13 repelling beads joined by 21 springs

Classical beads a to m move in three dimensions. Each of the springs ab, ag, am, bc, bg, bk, cd, de, df, dl, ef, em, fg, fh, gh, hi, hj, ij, im, jk, jl has the energy r²/2, and each of the 78 pairs of beads adds 1/r, r being their distance. Springs can cross. Enclose the lowest energy E₀.

Bounds are rounded outwards (lower ones down, upper ones up), the best c down, and energies in other dimensions up. Unless stated otherwise, gaps come from the printed bounds, and shares of the gap are rounded so that they add up.

For any w > 0, 1/r ≥ m(w) − wr²/2 with m = (3/2)w^(1/3), and equality at w = 1/r³. Giving each pair a weight w leaves Σ m(w) plus a quadratic form in the positions, with the matrix Ω = L − L(w), where L is the springs' graph Laplacian and L(w) that of the weights. So Ω ⪰ 0 proves E₀ ≥ Σ m(w).

Equal weights. The degrees are 3, 4, 2, 4, 3, 4, 4, 4, 3, 4, 2, 2, 3, and det(λ − L) = λ(λ² − 6λ + 6)³(λ² − 8λ + 13)³. Its lowest nonzero root, 1.2679, must cover the eigenvalue 13w of L(w), so w = 0.09753 (rounded down) and E₀ ≥ 53.85.

Paths. There are 21, 39, 15, 3 pairs at graph distances D = 1, 2, 3, 4. Try w = c/D³. By Cauchy–Schwarz a pair's r² is at most D times the sum of r² along a shortest path, so it loads each spring there by c/D², shared equally among such paths. The loads, divided by c, are
bc bk cd dl jk jl: 1 + 4/4 + (19/6)/9 + (5/6)/16 = 2.4039
am em im: 1 + 4/4 + (7/3)/9 + (2/3)/16 = 2.3009
bg df fg fh gh hj: 1 + 4/4 + (5/3)/9 + (1/3)/16 = 2.206
ab de ij: 1 + 3/4 + (7/3)/9 + (2/3)/16 = 2.0509
ag ef hi: 1 + 3/4 + (2/3)/9 + (1/3)/16 = 1.8449
Loads up to 1 keep Ω ⪰ 0, so c ≈ 0.4160. The unrounded c gives m ≈ 1.1197, 0.5599, 0.3732, 0.2799 and E₀ ≥ 51.78. Testing Ω directly allows c = 0.5688, for 57.48.

Free weights. E is convex in the Gram matrix of the beads, so its minimum in 12 dimensions is easy to find, and its unrounded distances give the best w, here rounded down.
pairs | D | r | w | m | r in 3D
ab de ij | 1 | 1.364 | 0.394 | 1.0997 | 1.58
ag ef hi | 1 | 1.187 | 0.598 | 1.2637 | 0.99
am em im | 1 | 1.469 | 0.315 | 1.0206 | 1.58
bc bk cd dl jk jl | 1 | 1.473 | 0.312 | 1.0174 | 1.52
bg df hj | 1 | 1.296 | 0.459 | 1.1571 | 1.07
fg fh gh | 1 | 1.328 | 0.427 | 1.1295 | 1.26
ac ak ce el ik il | 2 | 2.380 | 0.0741 | 0.6300 | 2.62
ae ai ei | 2 | 2.233 | 0.0897 | 0.6715 | 2.43
af ah eg eh fi gi | 2 | 2.092 | 0.109 | 0.7165 | 2.01
bd bj dj | 2 | 2.232 | 0.0899 | 0.6720 | 2.38
bf bh dg dh fj gj | 2 | 2.155 | 0.0999 | 0.6960 | 2.04
bm dm jm | 2 | 2.397 | 0.0726 | 0.6258 | 2.69
cf cg fl gk hk hl | 2 | 2.142 | 0.101 | 0.6986 | 1.92
ck cl kl | 2 | 2.345 | 0.0775 | 0.6395 | 2.41
fm gm hm | 2 | 1.870 | 0.152 | 0.8005 | 1.62
ad aj be bi di ej | 3 | 2.616 | 0.0558 | 0.5732 | 2.88
bl cj dk | 3 | 2.721 | 0.0496 | 0.5511 | 2.84
ch fk gl | 3 | 2.775 | 0.0467 | 0.5402 | 2.59
cm km lm | 3 | 2.931 | 0.0397 | 0.5117 | 3.26
al ci ek | 4 | 3.302 | 0.0277 | 0.4539 | 3.57
Ω has the diagonal 1.008, 1.91, 0.707, 1.91, 1.008, 1.271, 1.271, 1.271, 1.008, 1.91, 0.707, 0.707, 1.262, and exact elimination finds only the positive pivots 1.01, 1.55, 0.434, 0.950, 0.747, 0.560, 0.456, 0.02, 0.509, 0.03, 0.004, 0.002. So E₀ ≥ 59.40. Weights of 14 digits (0.02 s) give 59.43, and with the best of 150 descents in 3D,
59.43 ≤ E₀ ≤ 60.09.

Relative to the upper bound, the gap is 10% with equal weights, 14% with paths, 4.3% with the best c and 1.1% with free weights. The relaxed optimum spans 4 dimensions (numerically), with Σx² = 9.27, 8.62, 8.62, 2.28 along its principal axes. The trial has Σx² = 11.7, 9.49, 9.49. Of the gap, from unrounded values, 5.2% is the quadratic form Ω, and the tangents lose 94.8%, led by the rows of ag (18.6%), bg (17.8%) and ab (11.5%). The best energies found in 1D (88.31) and in 2D (64.10) obey the same bound.